Freezing one spin at a time: a lower bound for an acyclic C₁₄H₁₆ dication in the Hubbard model

The neutral parent is C₁₄H₁₆, with the SMILES [CH2]C=C(C=C)C([CH2])=CC=CC=CC=C. Its 14 carbons, numbered in that order, have one π orbital each, and the 13 bonds are 1–2–3–4–5, 6–7, 8–9–…–14, 3–6 and 6–8. The Hamiltonian is H = −t Σ hᵢⱼ + U Σ nᵢ↑nᵢ↓, where hᵢⱼ = Σσ (c†ᵢσ cⱼσ + h.c.) hops along a bond. Here t = 1 and U = 6, so energies are in units of t.

We bound E₀, the lowest energy of this finite lattice model with 12 π electrons, from below using only 14×14 matrices.

Bounds are rounded outwards (lower ones down, upper ones up), unless marked “about”. Gaps and percentages come from the printed numbers.

The Hückel levels are ±2.158, ±1.835, ±1.500, ±1.146, ±1, ±0.640 and 0 (twice), so 12 free electrons close a shell below a gap of 0.640. Minimizing the one-body part and the interaction separately gives about −16.56. From above, the best determinant found, which breaks spin symmetry with |n↑ − n↓| up to 0.94, gives −6.022 and a matrix-product state of bond dimension 200 gives E₀ ≤ −8.307, a correlation energy of 2.285.

Every multiplet has a state with six electrons of each spin. Write H = H↑ + H↓, where H↑ has the up spins' one-body terms and half of the interaction. The down electrons don't move in H↑ (a Falicov–Kimball model), so its minimum is found by freezing them on six atoms, raising those by 3, and filling the lowest six levels. H↓ has the same minimum. There are 3,003 patterns, in 1,839 symmetry classes, and all were bounded in interval arithmetic in 0.2 s. These are the lowest eight and the highest two. A bond is cut if just one of its ends holds a frozen electron.

frozen on | equivalent patterns | bonds cut | moving electrons there | energy ≥
{1, 5, 7, 8, 12, 14} | 1 | 8 | 0.46 | −5.0227
{1, 5, 7, 8, 10, 14} | 1 | 8 | 0.45 | −5.0135
{1, 5, 7, 10, 12, 14} | 1 | 8 | 0.46 | −4.9906
{1, 3, 5, 7, 8, 14} | 1 | 9 | 0.50 | −4.9382
{1, 3, 5, 7, 10, 14} | 1 | 9 | 0.49 | −4.9169
{1, 3, 5, 7, 12, 14} | 1 | 9 | 0.51 | −4.9109
{1, 5, 7, 11, 12, 14} | 1 | 6 | 0.42 | −4.8717
{1, 5, 7, 8, 10, 11} | 1 | 7 | 0.44 | −4.8655
{2, 4, 6, 9, 11, 13} | 1 | 13 | 0.77 | −3.4414
{3, 8, 9, 10, 11, 12} | 1 | 5 | 0.46 | −3.4171

With {1, 5, 7, 8, 12, 14} frozen, the filled levels are −1.887, −1.540, −0.668, −0.491, −0.303 and −0.133, and the next is 1.190. Before rounding, the filled levels add up to the table's first energy, so E₀ ≥ 2×(−5.0227) = −10.0454. That closes 79% of the distance from −16.56 to the upper bound and leaves 76% of the correlation energy.

Nothing yet makes the frozen and the moving electrons share one density, as the two spins do at Sᶻ = 0 in any multiplet. Adding Σ wᵢ(nᵢ↑ − nᵢ↓) to H↑ and subtracting it from H↓ leaves H unchanged, and keeps the halves mirror images. A moving electron now pays wᵢ and a frozen one −wᵢ. The table gives mean densities per spin and atom for the pattern above, each rounded on its own, and tuned values of w, with w₁ = 0.

equivalent atoms | frozen | moving | trial state | w
1, 5 | 1 | 0.06 | 0.45 | 0
2, 4 | 0 | 0.77 | 0.43 | 0.1
3 | 0 | 0.45 | 0.36 | 0.15
6 | 0 | 0.77 | 0.42 | 0.16
7 | 1 | 0.06 | 0.45 | −0.02
8 | 1 | 0.10 | 0.43 | 0.07
9 | 0 | 0.72 | 0.43 | 0.08
10 | 0 | 0.46 | 0.40 | 0.09
11 | 0 | 0.72 | 0.42 | 0.09
12 | 1 | 0.11 | 0.41 | 0.09
13 | 0 | 0.86 | 0.45 | 0.1
14 | 1 | 0.07 | 0.46 | −0.01

lowest patterns now | bonds cut | filled levels' sum ≥ | Σw over the pattern | energy ≥
{1, 2, 4, 5, 6, 11} | 7 | −4.1129 | 0.45 | −4.5629
{1, 3, 4, 7, 10, 11} | 7 | −4.1513 | 0.41 | −4.5613
{1, 2, 6, 8, 10, 11} | 6 | −4.0488 | 0.51 | −4.5588
{6, 7, 9, 10, 12, 13} | 6 | −4.0574 | 0.5 | −4.5574
{1, 3, 4, 7, 10, 14} | 8 | −4.2464 | 0.31 | −4.5564
{1, 3, 7, 8, 10, 11} | 9 | −4.1761 | 0.38 | −4.5561

So E₀ ≥ 2×(−4.5629) = −9.1258, and the gap shrinks by 53%, to 36% of the correlation energy. For other U and electron numbers N the same steps give:

U | N | a lowest pattern at w = 0 | bonds cut | E₀ ≥ | with tuned w | E₀ ≤ (determinant)
−4 | 12 | {2, 4, 6, 9, 11, 13} | 13 | −32.789 | −32.176 | −30.072
0.5 | 12 | {1, 3, 5, 7, 8, 14} | 9 | −15.524 | −15.343 | −15.249
2 | 12 | {1, 5, 7, 8, 12, 14} | 8 | −13.144 | −12.535 | −11.357
4 | 12 | {1, 5, 7, 8, 12, 14} | 8 | −11.208 | −10.334 | −7.727
8 | 12 | {1, 5, 7, 8, 12, 14} | 8 | −9.297 | −8.396 | −5.192
16 | 12 | {1, 5, 7, 11, 12, 14} | 6 | −7.953 | −7.285 | −4.244
6 | 10 | {1, 2, 5, 7, 14} | 4 | −11.825 | −10.883 | −7.476
6 | 14 | {1, 3, 5, 6, 9, 11, 13} | 12 | −6.607 | −6.607 | −4.204